Delsarte–Yudin and Cohn–Woo three-point bounds for 33 axes on ℝP⁶ with the long-range repulsion −r

N = 33 undirected axes in ℝ⁷ act as classical particles. Two at an angle θ have the distance r = sin θ. The energy E sums −r over all 528 pairs, and E₀ is its minimum.

Bounds are rounded outwards (lower ones down, upper ones up). The percentages that pairs and triples leave or close come from the printed bounds.

With t = cos²θ, a pair has f(t) = −(1 − t)^(1/2). The zonal polynomials of ℝP⁶ are P₁ = (7t − 1)/6, P₂ = (33t² − 18t + 1)/16, P₃ = (143t³ − 143t² + 33t − 1)/32, P₄ = (4199t⁴ − 6188t³ + 2730t² − 364t + 7)/384, … By the addition theorem, each structure factor S_k = 1 + (2/33) Σ_pairs P_k(t) is a sum of squares. For h = Σ c_k P_k,
E = 544.5 c₀ − 16.5 h(1) + Σ_pairs (f − h) + 16.5 Σ_(k≥1) c_k S_k,
so E₀ ≥ 544.5 c₀ − 16.5 h(1) if h ≤ f and c₁, c₂, … ≥ 0.

Where should h touch f? The uniform moments are ⟨t^j⟩ = 1/7, 1/21, 5/231, … If S₁ to S_m vanished, a particle's 32 partners would have Σ t^j = 33⟨t^j⟩ − 1 = 26/7, 4/7, −2/7, … up to j = m. Rule m, the Gauss or Radau quadrature for these sums, puts w partners at each root t of a polynomial. As f's derivatives are nonnegative, its Hermite interpolant there is an h ≤ f. Each has c_k ≥ 0, and proves E₀ ≥ 16.5 Σ w f. The last column is the rule's own 1 + Σ w P_(m+1)(t), which no real configuration can make negative. All entries are calculated from the unrounded t and w.
m | polynomial | t (w) | f(t) | lower bound | S_(m+1)
1 | 112t − 13 | 0.116 (32) | −0.9402 | −496.413 | −0.29
2 | t(13t − 2) | 0 (7.86), 2/13 (24.14) | −1.000, −0.9199 | −496.0782 | 1.7
At m = 3, 55t² + 138t − 17 has a root outside (0, 1). Rule 2 has S₄ = 0.86, S₅ = 0.82, S₆ = 1.3, S₇ = 0.79, S₈ = 1.1, and nothing negative up to k = 14, so by duality those degrees add nothing.

For an explicit h of degree 2, round the nodes to 0, 0.15, 0.15 (doubled where h is tangent). Calculated unrounded and shown to 7 decimals, f's divided differences are
order 0: −1, −0.9219544, −0.9219544
order 1: 0.5203037, 0.5423261
order 2: 0.1468163
h = −1 + 0.5203037t + 0.1468163t(t − 0.15)
= −1 + 0.4982812t + 0.1468163t²
= −0.9218257 + 0.4957396 P₁ + 0.0711837 P₂.
Here f − h = t(t − 0.15)² f⁽³⁾(ξ)/6 ≥ 0, h(1) = −0.3549024 and E₀ ≥ −496.079.

Could real particles follow rule 2? Call its shells A, B. The polynomials ℓ_a = Σ ℓ_ak P_k that are 1 on shell a and 0 on the others are 0.0714 − 5.5714 P₁, 0.9286 + 5.5714 P₁. Sums of their products would be uniform averages, so a pair in shell c, at t, would carry 33 Σ ℓ_ak ℓ_bk P_k(t)/n_k − ℓ_a(1)δ_bc − ℓ_b(1)δ_ac triangles with the other sides a and b, where n_k = 1, 27 counts harmonics. The table uses the unrounded t and ℓ.
ab on c | Gram determinant (best signs) | count
AA on A | 1 | 4.845
AB on A | 0.846 | 2.012
BB on A | 0.692 | 22.131
AA on B | 0.846 | 0.655
AB on B | 0.692 | 7.202
BB on B | 0.659 | 15.94
The counts aren't all integers.

For three distinct particles x, y, z let u = x·y, v = x·z, p = y·z − uv and q = (1 − u²)(1 − v²). The zonal polynomials of the azimuths about x become Q₀ = 1, Q₁ = p, Q₂ = (6p² − q)/5, Q₃ = (8p³ − 3pq)/5, Q₄ = (80p⁴ − 48p²q + 3q²)/35, Q₅ = (24p⁵ − 20p³q + 3pq²)/7, … Averaged over triples, for i, j of the parity of k, M_k[i, j] = 31⟨u^i v^j Q_k⟩ + ⟨u^(i+j) (1 − u²)^k⟩ is positive semidefinite, by the same addition theorem, and the Gram determinant requires q ≥ p². A semidefinite program adds this up to total degree D, and interval arithmetic verifies its bound.
D | moments | nearest shells t (w) with w > 0.06, uncertified | lower bound | seconds
8 | 14 | 0 (7.9), 0.15 (24.1) | no gain | 0.2
12 | 33 | 0 (7.9), 0.15 (24.1) | no gain | 0.2
16 | 63 | 0 (7.9), 0.15 (24.1) | no gain | 0.4
20 | 107 | 0 (7.9), 0.15 (24.1) | no gain | 2.6

The best of 1000 numerical descents has, numerically, 19 kinds of site, with t from 6×10⁻⁵ to 0.259. Its verified energy gives −496.0782 ≤ E₀ ≤ −496.0582. Random positions average −485.97, so the correlation energy (the amount that the upper bound saves) is 10.09. Pairs alone leave 0.20% of the correlation energy. Triples close 0% of that at D = 8, 0% at D = 12, 0% at D = 16 and 0% at D = 20, leaving 0.20%.